A lower bound from overlapping impurity models for a ring of 14 sites in the Hubbard model

The 14 sites have one orbital each, and the 14 bonds are 1–2–…–14 and 1–14. The Hamiltonian is H = −t Σ hᵢⱼ + U Σ nᵢ↑nᵢ↓, where hᵢⱼ = Σσ (c†ᵢσ cⱼσ + h.c.) hops along a bond. Here t = 1 and U = 3, so energies are in units of t.

We bound E₀, the lowest energy of this finite lattice model with eight electrons, by writing H as small impurity models plus free electrons.

Bounds are rounded outwards (lower ones down, upper ones up). Gaps and their percentages come from the printed numbers.

The one-electron levels are ±2, ±1.802 (twice), ±1.247 (twice) and ±0.445 (twice), so eight free electrons leave an open shell, with two in the two orbitals at −1.247. The best determinant found, which breaks spin symmetry with |n↑ − n↓| up to 0.39, gives −10.586 and a matrix-product state of bond dimension 320 gives E₀ ≤ −11.515. The difference, 0.929, serves as the correlation energy.

Let P be the spin-summed density matrix of free electrons at a temperature τ. For τ = 1, the best of seven tried for single sites, the chemical potential is −1.32 and the occupations, each rounded from its full value, are 1.33, 1.23 (×2), 0.96 (×2), 0.59 (×2), 0.29 (×2), 0.14 (×2), 0.08 (×2) and 0.07. In P, site i is tied to just one other orbital, its bath fᵢ ∝ Σ Pᵢⱼcⱼ over j ≠ i. Since 3n↑n↓ = 1.5(n − 1)² + 1.5(n − 1), we take from H, for each site, the two-orbital piece 1.5(nᵢ − 1)² − vΣσ(c†ᵢσfᵢσ + h.c.) + a(nᵢ − 1) + b(Σσ f†ᵢσfᵢσ − 1), with fᵢ normalized. What remains has no interaction, and the lowest energies of all the parts add up to a lower bound, although the fᵢ overlap. A piece's lowest energy is taken over all electron numbers. Below, fᵢ is row i of 100P, rounded and without its smallest entries, for the first of the equivalent sites; v, a and b are tuned; and the slack is the piece's mean in the symmetry-averaged trial state less its bound.

sites | fᵢ ∝ | v | a | b | energy ≥ | slack
1, 2, 3, 4, 5, 6, 7, 8, 9, 10, 11, 12, 13, 14 | 32c₂ + 32c₁₄ + 7c₃ + 7c₁₃ | 0.66 | 1.86 | 0.39 | −1.0354 | 0.051

The 14 pieces add up to at least −14.4956. H's one-body matrix less theirs has eigenvalues e = −2.7431, −2.5712 (twice), −2.3112 (twice), −2.3047 (twice), −2.2591 (twice), −2.1751 (twice), −1.8875 (twice) and −1.7391, and the remainder is Σ e(n − 1) over those orbitals, plus (U/2)(8 − 14) = −9. With 8 electrons Σ e(n − 1) is at least 11.106, so E₀ ≥ −9 + 11.106 − 14.4956 = −12.3896. The 14 pieces' slacks add up to 0.714, which is 82% of the 0.8746 between this and the upper bound.

With P unrounded, τ sets how far the baths reach. A piece can also be a bond with its baths (orthogonalized to it and each other), any one-body terms and tuned shares of U. Each bound is found and verified in about 0.03 s for sites and 0.1 s for bonds, and gaps are shares of the correlation energy.

τ | neighbours' share of Σ Pᵢⱼ², i ≠ j | E₀ ≥ from 14 sites | gap | E₀ ≥ from 14 bonds | gap
0.1 | 71% | −12.894 | 148% | −12.449 | 101%
0.2 | 74% | −12.834 | 142% | −12.454 | 101%
0.3 | 78% | −12.741 | 132% | −12.452 | 101%
0.5 | 86% | −12.544 | 111% | −12.311 | 86%
0.7 | 92% | −12.408 | 96% | −12.240 | 78%
1 | 96% | −12.342 | 89% | −12.216 | 75%
2 | 99% | −12.348 | 90% | −12.228 | 77%

At τ = 1, the 14 connected triples with their baths (up to six orbitals, 2.6 s) give E₀ ≥ −11.867, a gap of 38%. Without baths, the bounds and gaps are −13.702 (235%) for sites, −13.560 (220%) for bonds, −12.408 (96%) for triples and −12.205 (74%) for connected sets of four. At best, −11.867 ≤ E₀ ≤ −11.515. At other U, the best of those temperatures give:

U | best determinant | E₀ ≤ | τ | E₀ ≥ from sites | gap | τ | E₀ ≥ from bonds | gap
0.5 | −13.1659 | −13.2001 | 2 | −13.4235 | 653% | 1 | −13.3862 | 544%
1 | −12.630 | −12.762 | 2 | −13.146 | 291% | 0.7 | −13.077 | 239%
2 | −11.558 | −12.052 | 1 | −12.655 | 122% | 1 | −12.573 | 105%
4 | −9.806 | −11.107 | 2 | −12.142 | 80% | 2 | −11.951 | 65%
8 | −8.542 | −10.188 | 2 | −11.759 | 95% | 2 | −11.337 | 70%